Cutting a C₁₈H₁₄ anion with three hexagons into fragments: lower bounds in the Hubbard model

The neutral parent is C₁₈H₁₄, with the SMILES C=Cc1cc2cc3ccccc3cc2cc1C=C. Its 18 carbons, numbered in that order, have one π orbital each, and the 20 bonds are 1–2–…–18, 3–16, 5–14 and 7–12. The Hamiltonian is H = −Σ tᵢⱼhᵢⱼ + U Σ nᵢ↑nᵢ↓, where hᵢⱼ = Σσ (c†ᵢσ cⱼσ + h.c.) hops along a bond. The hopping tᵢⱼ is 1.1 on 1–2 and 17–18, 0.9 on 2–3 and 16–17, and 1 on the other bonds, with U = 8.

We bound E₀, the lowest energy of this finite lattice model with 19 π electrons, using interacting pieces of at most six atoms.

Bounds are rounded outwards (lower ones down, upper ones up). Gaps and percentages come from the printed numbers.

From above, the best determinant found gives 2.100 and a matrix-product state of bond dimension 200 gives E₀ ≤ −0.275, with a hopping energy of −13.6. For a lower bound, put xᵢ = nᵢ − 1 and qᵢ = xᵢ²/2. Since Σxᵢ = 1, the on-site terms equal 8Σqᵢ + 4, and any multiple μ(Σxᵢ − 1) can be subtracted. If H is cut into pieces, E₀ is at least the sum of their lowest eigenvalues, each taken over all electron numbers N and spins S (Anderson's bound).

Start with the bonds. Each term is shared equally among those of the 20 pieces that contain it. Here μ = 3.6, which leaves a constant of 7.6. Like pieces share a row.

piece | how many | N, S | energy ≥
−1.1h₁₂ + 8q₁ + 4q₂ − 3.6x₁ − 1.8x₂ | 2 | 3, 1/2 | −0.805
−0.9h₂₃ + 4q₂ + (8/3)q₃ − 1.8x₂ − 1.2x₃ | 2 | 2, 0 | −0.801
−h₃₄ + (8/3)q₃ + 4q₄ − 1.2x₃ − 1.8x₄ | 10 | 2, 0 | −0.953
−h₃,₁₆ + (8/3)(q₃ + q₁₆) − 1.2(x₃ + x₁₆) | 3 | 2, 0 | −1.071
−h₈₉ + 4(q₈ + q₉) − 1.8(x₈ + x₉) | 3 | 2, 0 | −0.829

So E₀ ≥ 7.6 − 2×0.805 − 2×0.801 − 10×0.953 − 3×1.071 − 3×0.829 = −10.842. The pieces' ground states disagree: ⟨q₂⟩ is 0.084 in {2, 3} but 0.273 in {1, 2} (the symmetry-averaged trial state has 0.045). Moving a little of a term to the piece where it contributes the higher energy raises the sum.

The next table tunes the shares, then adds a free-electron piece that spans the whole graph (its minimum is −Σ|one-electron levels|), and then lets overlapping pieces trade terms Sᵢ·Sⱼ, xᵢxⱼ and longer hops that cancel in the sum. Each entry has its own tuned μ. A piece that lies inside a larger one is dropped. A linking piece is a bond that those rings miss, with its neighbours if that makes at most six.

pieces | how many | atoms in each | equal | tuned | free piece | trades | gap/hopping energy | seconds
bonds | 20 | 2 | −10.80 | −10.66 | −8.88 | −8.88 | 63% | 3.3
stars (an atom and its neighbours) | 16 | 3–4 | −3.85 | −2.60 | −2.60 | −2.55 | 17% | 4.9
connected triples | 28 | 3 | −5.23 | −3.97 | −3.97 | −3.96 | 27% | 8.0
hexagons with linking pieces | 5 | 5–6 | −2.37 | −1.89 | −1.89 | −1.80 | 11% | 21
connected sets of four | 45 | 4 | −4.65 | −2.36 | −2.36 | −2.15 | 14% | 40
bonds with all their neighbours | 18 | 4–6 | −3.54 | −1.81 | −1.81 | −1.65 | 10% | 54

For the bonds with all their neighbours, the three steps remove 53%, 0% and 5% of the equal shares' gap.

Here is a whole certificate on the hexagons with linking pieces, with the shares from the column “tuned” rounded. Here μ = 2.5, which leaves a constant of 6.5. Copies are images under the twofold symmetry of H. A piece's slack is its mean in the symmetry-averaged trial state less its bound.

piece | copies | N, S | energy ≥ | slack
−1.1h₁₂ − 0.9h₂₃ − 0.2(h₃₄ + h₃,₁₆) + 8(q₁ + q₂) + 3.8q₃ + 0.8q₄ + 0.7q₁₆ − 2.5(x₁ + x₂) − 1.2x₃ − 0.3x₄ − 0.2x₁₆ | 2 | 5, 1/2 | −0.941 | 0.132
−0.8(h₃₄ + h₁₅,₁₆) − 0.6(h₃,₁₆ + h₅,₁₄) − (h₄₅ + h₁₄,₁₅) + 3.5(q₃ + q₁₆) + 7.2(q₄ + q₁₅) + 4.4(q₅ + q₁₄) − 1.1(x₃ + x₁₆) − 2.2(x₄ + x₁₅) − 1.4(x₅ + x₁₄) | 1 | 7, 1/2 | −2.155 | 0.466
−(h₅₆ + h₆₇ + h₁₂,₁₃ + h₁₃,₁₄) − 0.4(h₅,₁₄ + h₇,₁₂) + 3.6(q₅ + q₁₄) + 8(q₆ + q₁₃) + 3.9(q₇ + q₁₂) − 1.1(x₅ + x₁₄) − 2.5(x₆ + x₁₃) − (x₇ + x₁₂) | 1 | 7, 1/2 | −2.181 | 0.645
−(h₇₈ + h₈₉ + h₉,₁₀ + h₁₀,₁₁ + h₁₁,₁₂) − 0.6h₇,₁₂ + 4.1(q₇ + q₁₂) + 8(q₈ + q₉ + q₁₀ + q₁₁) − 1.5(x₇ + x₁₂) − 2.5(x₈ + x₉ + x₁₀ + x₁₁) | 1 | 7, 1/2 | −2.233 | 0.300

So E₀ ≥ 6.5 − 2×0.941 − 2.155 − 2.181 − 2.233 = −1.951. The slacks of all copies add up to 1.675, which is this certificate's gap up to rounding, and 39% of that lies in the piece on {5, 6, 7, 12, 13, 14}. The best entry in the table of all the cuts gives −1.65 ≤ E₀ ≤ −0.275.